A one-dimensional complex A₂B₂C with contact forces

The real line holds two bosons A of mass 1 and charge −1, two bosons B of mass 2 and charge −1 and one particle C of mass 1 and charge 6. H = Σpᵢ²/2mᵢ + Σgᵢⱼδ(xᵢ − xⱼ) over ten pairs (ħ = 1), with the charges' products g(AA) = 1, g(AB) = 1, g(AC) = −6, g(BB) = 1 and g(BC) = −6. Is A₂B₂C stable, and where is the bottom E of its spectrum?

Decimal bounds, including those on the margin of stability, are rounded outwards (lower ones down, upper ones up). Percentages come from the printed bounds.

A pair of reduced mass μ has the cusp exp(−κ|x|), with κ = −μg: κ(AA) = −1 × 1/2 = −1/2, κ(AB) = −1 × 2/3 = −2/3, κ(AC) = 6 × 1/2 = 3, κ(BB) = −1 × 1 = −1 and κ(BC) = 6 × 2/3 = 4. So AC is bound at −½ × 3 × 6 = −9 and BC is bound at −½ × 4 × 6 = −12.

Hall–Post: the internal kinetic energy is the sum of the pairs' relative ones with weights (mᵢ + mⱼ)/7, and each weight divides that pair's energy. Dropping the AA, AB and BB repulsion leaves E ≥ −2 × 9/(2/7) − 2 × 12/(3/7) = −119.

Barta: E is at least the least Hψ/ψ of any positive ψ. The product ψ of the ten cusps cancels every δ, and decays in each gap at the rate a = Σκ of the pairs spanning it. With vᵢ = −∂ᵢ ln ψ/mᵢ, the 16 orderings up to reflection have
ordering | a | v | Hψ/ψ = −Σ½mv² | probability, rounded to sum to 1
AABBC | 7/6, 10/3, 23/3, 14 | −7/6, −13/6, −13/6, −19/6, 14 | −463/4 | 0.0126
AABCB | 7/6, 10/3, 23/3, 5/3 | −7/6, −13/6, −13/6, 6, 5/6 | −317/12 | 0.1059
AACBB | 7/6, 10/3, 16/3, 5/3 | −7/6, −13/6, −2, 11/6, 5/6 | −109/12 | 0.1522
ABABC | 7/6, 25/6, 23/3, 14 | −7/6, −3/2, −7/2, −19/6, 14 | −1405/12 | 0.0101
ABACB | 7/6, 25/6, 23/3, 5/3 | −7/6, −3/2, −7/2, 6, 5/6 | −111/4 | 0.0847
ABBAC | 7/6, 25/6, 55/6, 14 | −7/6, −3/2, −5/2, −29/6, 14 | −4279/36 | 0.0084
ABBCA | 7/6, 25/6, 55/6, 7/6 | −7/6, −3/2, −5/2, 8, 7/6 | −1507/36 | 0.1012
ABCAB | 7/6, 25/6, 25/6, 5/3 | −7/6, −3/2, 0, 5/2, 5/6 | −27/4 | 0.1559
ABCBA | 7/6, 25/6, 25/6, 7/6 | −7/6, −3/2, 0, 3/2, 7/6 | −211/36 | 0.1113
ACABB | 7/6, 55/6, 16/3, 5/3 | −7/6, −8, 23/6, 11/6, 5/6 | −529/12 | 0.0554
ACBAB | 7/6, 55/6, 25/6, 5/3 | −7/6, −8, 5/2, 5/2, 5/6 | −171/4 | 0.0708
BAABC | 5/3, 25/6, 23/3, 14 | −5/6, −5/2, −7/2, −19/6, 14 | −4247/36 | 0.0071
BAACB | 5/3, 25/6, 23/3, 5/3 | −5/6, −5/2, −7/2, 6, 5/6 | −1031/36 | 0.0593
BABAC | 5/3, 25/6, 55/6, 14 | −5/6, −5/2, −5/2, −29/6, 14 | −479/4 | 0.0059
BACAB | 5/3, 25/6, 25/6, 5/3 | −5/6, −5/2, 0, 5/2, 5/6 | −275/36 | 0.0546
BBAAC | 5/3, 16/3, 55/6, 14 | −5/6, −11/6, −23/6, −29/6, 14 | −1453/12 | 0.0046
The least value, in BBAAC, proves E ≥ −1453/12 ≥ −121.0834. The probabilities go as 1/Πa, halved for ABCBA and BACAB with no separate mirror image, and averaging with their unrounded values gives E ≤ −25.7970.

The v need not be a gradient. Squaring ∂ᵢ + mᵢvᵢ proves E ≥ −max Σ½mv² whenever the separation speeds of two neighbours, before and after their exchange, add up to at least −2g: −2 for AA, −2 for AB, 12 for AC, −2 for BB and 12 for BC. The optimum rounds to this, with v reversed and negated in mirror images.
ordering | v | Σ½mv²
AABBC | −0.18, −1.18, −1.24, −2.24, 8.34 | 42.0454
AABCB | −2.4, −3.4, −3.02, 3.01, 4.43 | 41.93535
AACBB | −4.08, −5.08, −2.55, 3.42, 2.42 | 42.03045
ABABC | −0.16, −0.71, −2.65, −2, 8.25 | 42.0594
ABACB | −2.14, −2.33, −4.71, 2.68, 4.43 | 42.02685
ABBAC | 0, −0.45, −1.45, −4.1, 7.91 | 41.99405
ABBCA | −1.61, −1.81, −2.81, 5.44, 5.43 | 42.0075
ABCAB | −3.72, −3.75, 0.33, 4.94, 2.96 | 41.99955
ABCBA | −3.73, −3.75, 0, 3.75, 3.73 | 42.0379
ACABB | −5.42, −5, 4.47, 1.98, 0.98 | 42.05945
ACBAB | −5.43, −5.34, 2.58, 3.07, 1.27 | 41.982
BAABC | −0.12, −1.57, −2.57, −1.91, 8.22 | 41.9816
BAACB | −1.7, −3.51, −4.51, 2.55, 4.42 | 42.00775
BABAC | 0, −1.34, −1.31, −3.97, 7.94 | 42.01615
BACAB | −2.97, −4.94, 0, 4.94, 2.97 | 42.0454
BBAAC | 0, −0.7, −2.73, −3.73, 7.85 | 41.98415
In ABBCA, for instance, AB has −0.2 − 1.8 = −2 with BABCA, BB has 2 × (−1) = −2, BC has 8.25 + 3.75 = 12 with ABCBA and CA has −0.01 + 12.01 = 12 with ABBAC. Hence E ≥ −42.05945.

For an upper bound, let the rate in a gap depend freely on the two groups that it separates: a = 3 for A–AB₂C, 4.6 for B–A₂BC, 10.6 for C–A₂B₂, 5.9 for A₂–B₂C, 7.2 for AB–ABC, 9.6 for AC–AB₂, 8.1 for B₂–A₂C and 9.2 for BC–A₂B.
ordering | probability | v | Σ½mv² | contacts Σga
AABBC | 0.0428 | −3, −2.9, −1.65, −0.7, 10.6 | 68.10 | 3 + 5.9 + 9.2 − 63.6 = −45.5
AABCB | 0.0985 | −3, −2.9, −1.65, 4.6, 2.3 | 27.30 | 3 + 5.9 − 55.2 − 27.6 = −73.9
AACBB | 0.1119 | −3, −2.9, −2.2, 1.75, 2.3 | 19.48 | 3 − 35.4 − 48.6 + 4.6 = −76.4
ABABC | 0.0350 | −3, −2.1, −2, −0.7, 10.6 | 67.58 | 3 + 7.2 + 9.2 − 63.6 = −44.2
ABACB | 0.0807 | −3, −2.1, −2, 4.6, 2.3 | 26.78 | 3 + 7.2 − 55.2 − 27.6 = −72.6
ABBAC | 0.0336 | −3, −2.1, −1.2, −1, 10.6 | 67.03 | 3 + 7.2 + 9.6 − 63.6 = −43.8
ABBCA | 0.1186 | −3, −2.1, −1.2, 6.6, 3 | 36.63 | 3 + 7.2 − 57.6 − 18 = −65.4
ABCAB | 0.1032 | −3, −2.1, 0, 2.6, 2.3 | 17.58 | 3 − 43.2 − 43.2 + 4.6 = −78.8
ABCBA | 0.0791 | −3, −2.1, 0, 2.1, 3 | 17.82 | 3 − 43.2 − 43.2 + 3 = −80.4
ACABB | 0.0688 | −3, −6.6, 1.5, 1.75, 2.3 | 35.76 | −18 − 57.6 + 8.1 + 4.6 = −62.9
ACBAB | 0.0774 | −3, −6.6, 1.2, 2.6, 2.3 | 36.39 | −18 − 57.6 + 7.2 + 4.6 = −63.8
BAABC | 0.0228 | −2.3, −2.6, −2, −0.7, 10.6 | 67.34 | 4.6 + 7.2 + 9.2 − 63.6 = −42.6
BAACB | 0.0526 | −2.3, −2.6, −2, 4.6, 2.3 | 26.54 | 4.6 + 7.2 − 55.2 − 27.6 = −71
BABAC | 0.0219 | −2.3, −2.6, −1.2, −1, 10.6 | 66.79 | 4.6 + 7.2 + 9.6 − 63.6 = −42.2
BACAB | 0.0336 | −2.3, −2.6, 0, 2.6, 2.3 | 17.34 | 4.6 − 43.2 − 43.2 + 4.6 = −77.2
BBAAC | 0.0195 | −2.3, −1.75, −1.5, −1, 10.6 | 66.16 | 4.6 + 8.1 + 9.6 − 63.6 = −41.3
The unrounded entries give E ≤ −33.5256, and sums of 3, 8 and 24 such functions, with identical particles told apart and then symmetrized, give −34.3830, −35.2920 and −35.6532 (3.0 s).

Against E ≤ −35.6532, relative gaps are 234% for Hall–Post, 240% for Barta and 18% for the unrounded v, whose bound is −42.0124 (40 ms). Dropping the AA repulsion lowers that to −43.225. Dropping the AB repulsion lowers that to −48.272. Dropping the BB repulsion lowers that to −43.784. Uncertified, the optimum's multipliers (and the trial state) give probability 0.110 (0.122) to ABBCA, 0.075 (0.099) to AACBB and 0.074 (0.093) to AABCB, the trial state's three likeliest orderings, while ⟨δ⟩ is 1.04 (1.39) for AA, 1.22 (1.71) for AB, 3.21 (2.79) for AC, 1.45 (2.20) for BB and 4.40 (4.00) for BC.

The same bound on the fragments gives thresholds of at least −34.3280 for A + AB₂C, at least −29.9829 for B + A₂BC, at least −25.6036 for A₂ + B₂C, at least −21.4491 for AB + ABC, at least −17.8769 for B₂ + A₂C, −12 for BC + A₂B, −9 for AC + AB₂ and 0 for C + A₂B₂. So A₂B₂C is stable, by at least 1.3252, or about 3.7% of |E|.